Closed-form bounds for an acyclic C₁₃H₁₅ radical in the Hubbard model

The molecule is C₁₃H₁₅, with the SMILES [CH2]C(=CC=CC=C)C(=C)C(=C)C=C. Its 13 carbons, numbered in that order, have one π orbital each, and the 12 bonds are 1–2–…–7, 8–9, 10–11, 12–13, 2–8, 8–10 and 10–12. The Hamiltonian is H = −t Σ hᵢⱼ + U Σ nᵢ↑nᵢ↓, where hᵢⱼ = Σσ (c†ᵢσ cⱼσ + h.c.) hops along a bond. Here t = 1 and U = 8, so energies are in units of t.

We bracket E₀, the lowest energy of this finite lattice model with 13 π electrons, from the bond graph and its spectrum. Working figures are rounded, while bounds come from interval arithmetic.

Bounds are rounded outwards (lower ones down, upper ones up), and working figures to the nearest. Gaps and percentages come from the printed bounds.

The graph is bipartite, with the seven atoms 1, 3, 5, 7, 8, 11 and 12 on one sublattice and six on the other, so by Lieb's theorem the ground state has spin 1/2. Its adjacency matrix A has one zero eigenvalue, and the others are ±x, where y = x² solves y⁶ − 12y⁵ + 52y⁴ − 101y³ + 89y² − 33y + 4 = 0. So x = 2.20252, 1.78883, 1.48995, 1, 0.70297 and 0.48466. Dropping the repulsion gives E₀ ≥ −2Σx ≥ −15.338.

At half filling the repulsion equals 4Σ(nᵢ − 1)². Give each atom all of its repulsion and half of each hop. Its d neighbours act as one orbital with hopping √d/2, so that star's lowest energy is 2 − √(4 + d). With five of degree 1, five of degree 2 and three of degree 3, E₀ ≥ −5×0.2361 − 5×0.4495 − 3×0.6458 = −5.3654.

Langer and Mattis's bound splits H − 26 by spin, into two copies of Tσ + 2Σsᵢ(nᵢσ − ½), where Tσ is one spin's hopping and sᵢ = 2nᵢ,−σ − 1 = ±1 is conserved. With s the diagonal matrix of those signs, each is at least −½tr√(A² + 4 − 2(As + sA)). Changing sign on one sublattice reverses only the last term, so by concavity it can be dropped:
E₀ ≥ 26 − tr√(A² + 4) ≈ 26 − 2(2.9751 + 2.6833 + 2.4940 + 2.2361 + 2.1199 + 2.0579) − 2 = −5.1326, and the certified bound is E₀ ≥ −5.133.

For upper bounds, let the two spins fill the negative levels of −A with opposite staggered potentials ±Δ. At Δ = 3.8, with ω = √(x² + Δ²), each eigenvalue ±x contributes −x²/ω to the hopping energy and Δ/ω to the total staggered moment.

x | eigenvalues | ω | x²/ω | Δ/ω
2.20252 | 2 | 4.39216 | 1.10449 | 0.86518
1.78883 | 2 | 4.19999 | 0.76189 | 0.90476
1.48995 | 2 | 4.08166 | 0.54388 | 0.93099
1.00000 | 2 | 3.92938 | 0.25449 | 0.96707
0.70297 | 2 | 3.86447 | 0.12787 | 0.98332
0.48466 | 2 | 3.83078 | 0.06132 | 0.99197
0.00000 | 1 | 3.80000 | 0.00000 | 1.00000

The hopping energy is −5.70788, and the moment per atom is m = 0.945122. Each atom's double occupancy is (1 − mᵢ²)/4, and uneven moments only lower the total, so this spin-density wave's repulsion is at most 26(1 − m²) ≈ 2.77535, and E₀ ≤ −2.932. A self-consistent unrestricted determinant reaches −2.945, with |n↑ − n↓| = 0.97 (1, 7, 9, 11, 13), 0.94 (3, 4, 5, 6, 12) and 0.91 (2, 8, 10) on the atoms in brackets.

A product of singlets puts the two-electron ground state on 2–3, 4–5, 6–7, 8–9, 10–11 and 12–13 (4 − √20 = −0.4721 each), and leaves one electron on atom 1. The other six bonds average to zero, so E₀ ≤ −2.832.

With the unrestricted determinant, −5.133 ≤ E₀ ≤ −2.945, a gap of 74% of that state's binding energy from separate atoms. The ground state is also a trial state at any other U′, with energy E₀ + (U′ − 8)D, where D = Σ⟨nᵢ↑nᵢ↓⟩. Langer and Mattis's bound is −8.582 at U′ = 3.5 and −1.747 at U′ = 27, so (−1.747 + 2.945)/19 ≤ D ≤ (−2.945 + 8.582)/4.5. The mean double occupancy D/13 therefore lies between 0.004 and 0.097.